Blume–Capel model on the layered tetragonal lattice, with J₁, J₂, J₃, J₄ and D

The infinite layered tetragonal lattice consists of the integer points (x, y, z), with metric R² = 2x² + 2y² + 3z². Each site has a spin S = 0 or ±1, and H = Σ J SᵢSⱼ + Σ D Sᵢ², counting each pair once, with couplings labelled by symmetry class.

class | R² | example | pairs per site
1 | 2 | (0,0,0) to (1,0,0) | 2
2 | 3 | (0,0,0) to (0,0,1) | 1
3 | 4 | (0,0,0) to (1,1,0) | 2
4 | 5 | (0,0,0) to (1,0,1) | 4

Bound the ground-state energy per site, E₀, for (J₁, J₂, J₃, J₄, D) = (−5, −1, 1, 1, 3), (6, −3, 4, −2, −2), (5, 3, 3, 1, −1) and (4, 2, −1, 1, 1).

With spatial averages Q = ⟨S²⟩ and C = ⟨SᵢSⱼ⟩, the energy per site is E = 2J₁C₁ + J₂C₂ + 2J₃C₃ + 4J₄C₄ + DQ. An inequality that holds in every state of a small cluster can be averaged over all the cluster's symmetry images. That makes it a linear constraint on these moments in any configuration, periodic or not. Below, a, b, c, … are the values on a cluster's sites, in order, and brackets give the classes of their pairs. Each step adds a constraint that the last optimum violates, and minimizes E again. The steps were picked from a wider search, with the final certificate known.

For (−5, −1, 1, 1, 3), E = 3Q − 10C₁ − C₂ + 2C₃ + 4C₄. Term by term, E ≥ −17 at the moments (Q, C₁, C₂, C₃, C₄) = (0, 1, 1, −1, −1).
On the pair a (0,0,0), b (1,0,0) [in class 1], the integer N = a−b has ⟨N⟩ = 0 and ⟨N²⟩ = 2Q − 2C₁, so N(N−1) ≥ 0 gives L₁ = Q − C₁ ≥ 0. It was −1 at the last optimum; now linear programming gives E ≥ −14 at (1, 1, 1, −1, −1).
On the right triangle a (0,0,0), b (1,0,0), c (0,1,0) [ab, ac in class 1; bc in 3], (2a−b−c)(2a−b−c−1) ≥ 0 gives L₂ = 3Q − 4C₁ + C₃ ≥ 0. It was −2; now E ≥ −10 at (1, 1, 1, 1, −1).
On (0,0,0), (1,0,0), (0,0,1) [ab in 1; ac in 2; bc in 4], (3a−2b−c)(3a−2b−c−1) ≥ 0 gives L₃ = 7Q − 6C₁ − 3C₂ + 2C₄ ≥ 0. It was −4; now E ≥ −26/3 at (1, 1, −1/3, 1, −1).
On the sites of L₃, −ab − ac + bc ≥ −1 in all 3³ states, so L₄ = 1 − C₁ − C₂ + C₄ ≥ 0. It was −2/3; now E ≥ −8 at (1, 1, −1, 1, −1).
The certificate is E + 8 = 2L₂ + L₄ + 3(1 − Q) + (1 − C₁) + 3(1 + C₄), in which no term is negative. From above, a search of periodic cells suggests S = −1 where z ≡ 0 mod 2; otherwise S = +1 (2-site cell). Per cell SᵢSⱼ sums to 4 over 4, −2 over 2, 4 over 4 and −8 over 8 pairs, which matches the optimum, so E₀ = −8.
Relative to the ordering energy (a uniformly random configuration’s energy minus this one’s), 2 + 8 = 10, the gap went 90%, 60%, 20%, 6.7%, 0, and dropping one constraint reopens it to 40% (L₂) or 6.7% (L₄). As C₃ = 1 + L₂ + 3(1 − Q) − 4(1 − C₁), and C₃ ≤ 1 always, any configuration within ε of E₀ has 1 − 4ε ≤ C₃ ≤ 1.

For (6, −3, 4, −2, −2), E = −2Q + 12C₁ − 3C₂ + 8C₃ − 8C₄. With L₁ to L₄, E ≥ −33 at (1, −1, 1, −1, 1).
On (1,0,0), (0,1,0), (0,0,1) [ab in 3; ac, bc in 4], (a+b−2c)(a+b−2c−1) ≥ 0 gives L₅ = 3Q + C₃ − 4C₄ ≥ 0. It was −2; now E ≥ −29 at (1, −1, 1, −1, 1/2).
On the sites of L₃, (a+b−2c)(a+b−2c−1) ≥ 0 gives L₆ = 3Q + C₁ − 2C₂ − 2C₄ ≥ 0. It was −1; now E ≥ −55/2 at (1, −1, 1/2, −1, 1/2).
On the sites of L₂, ab + ac + bc ≥ −1 in all 3³ states, so L₇ = 1 + 2C₁ + C₃ ≥ 0. It was −2; now E ≥ −17 at (1, 0, 1, −1, 1/2).
On the sites of L₅, ab − ac − bc ≥ −1 in all 3³ states, so L₈ = 1 + C₃ − 2C₄ ≥ 0. It was −1; now E ≥ −43/3 at (1, −1/3, 1, −1/3, 1/3).
On the sites of L₃, ab − ac − bc ≥ −1 in all 3³ states, so L₉ = 1 + C₁ − C₂ − C₄ ≥ 0. It was −2/3; now E ≥ −13 at (1, 0, 1, −1, 0).
The certificate is E + 13 = 5L₇ + 3L₈ + 2L₉ + 2(1 − Q) + (1 − C₂). Take S = −1 where y ≡ 0 mod 2; otherwise S = +1 (2-site cell). Per cell SᵢSⱼ sums to 0 over 4, 2 over 2, −4 over 4 and 0 over 8 pairs, which matches the optimum, so E₀ = −13.
Relative to the ordering energy, −4/3 + 13 = 35/3, the gap went 171%, 137%, 124%, 34%, 11%, 0, and dropping one constraint reopens it to 77% (L₇), 21% (L₈) or 11% (L₉). For general couplings the multipliers are (J₁ + 2J₃ + 2J₄)/2 on L₇, (2J₃ − J₁ − 2J₄)/2 on L₈, J₁ − 2J₃ − 2J₄ on L₉, −D on (1 − Q) and 2J₃ + 2J₄ − J₁ − J₂ on (1 − C₂). Varying J₄ alone, the proof holds for −5/2 ≤ J₄ ≤ −1. Below −5/2 the structure is beaten by S = −1 where x + y + z ≡ 0 mod 2; otherwise S = +1 (2-site cell), with moments (1, −1, −1, 1, 1).

For (5, 3, 3, 1, −1), E = −Q + 10C₁ + 3C₂ + 6C₃ + 4C₄. With L₁ to L₉, E ≥ −14 at (1, 0, −1, −1, −1).
On the sites of L₃, ab + ac + bc ≥ −1 in all 3³ states, so L₁₀ = 1 + C₁ + C₂ + C₄ ≥ 0. It was −1; now E ≥ −11 at (1, 0, 0, −1, −1).
On the sites of L₅, a² + b² + 2ab + ac + bc ≥ 0 in all 3³ states, so L₁₁ = Q + C₃ + C₄ ≥ 0. It was −1; now E ≥ −10 at (1, 0, −1, −1, 0).
The certificate is E + 10 = (7/2)L₇ + 3L₁₀ + L₁₁ + 2(1 − Q) + (3/2)(1 + C₃). Take S = −1 where y + z ≡ 0 mod 2; otherwise S = +1 (2-site cell). Per cell SᵢSⱼ sums to 0 over 4, −2 over 2, −4 over 4 and 0 over 8 pairs, which matches the optimum, so E₀ = −10.
Relative to the ordering energy, −2/3 + 10 = 28/3, the gap went 43%, 11%, 0, and dropping one constraint reopens it to 75% (L₇), 32% (L₁₀) or 11% (L₁₁). For general couplings the multipliers are (2J₁ − J₂)/2 on L₇, J₂ on L₁₀, 4J₄ − J₂ on L₁₁, 4J₄ − J₂ − D on (1 − Q) and (3J₂ + 4J₃ − 2J₁ − 8J₄)/2 on (1 + C₃). Varying J₂ alone, the proof holds for 2 ≤ J₂ ≤ 4.

For (4, 2, −1, 1, 1), E = Q + 8C₁ + 2C₂ − 2C₃ + 4C₄. With L₁ to L₁₁, E ≥ −35/3 at (1/3, −1, 1, 1, −1).
On (0,0,0), (1,1,0) [in class 3], (b−a)(b−a−1) ≥ 0 gives L₁₂ = Q − C₃ ≥ 0. It was −2/3; now E ≥ −11 at (1, −1, 1, 1, −1).
The certificate is E + 11 = 2L₁₀ + L₁₂ + 6(1 + C₁) + (1 − C₃) + 2(1 + C₄). Take S = −1 where x + y ≡ 0 mod 2; otherwise S = +1 (2-site cell). Per cell SᵢSⱼ sums to −4 over 4, 2 over 2, 4 over 4 and −8 over 8 pairs, which matches the optimum, so E₀ = −11.
Relative to the ordering energy, 2/3 + 11 = 35/3, the gap went 5.7%, 0, and dropping one constraint reopens it to 34% (L₁₀) or 5.7% (L₁₂). The simpler choice of S = 0 everywhere has moments (0, 0, 0, 0, 0), so the certificate's nonzero terms are L₁₀ = 1, 1 + C₁ = 1, 1 − C₃ = 1 and 1 + C₄ = 1, and it lies 2·1 + 6·1 + 1 + 2·1 = 11 above the lower bound.

The searches whose results were kept took 0.5 s.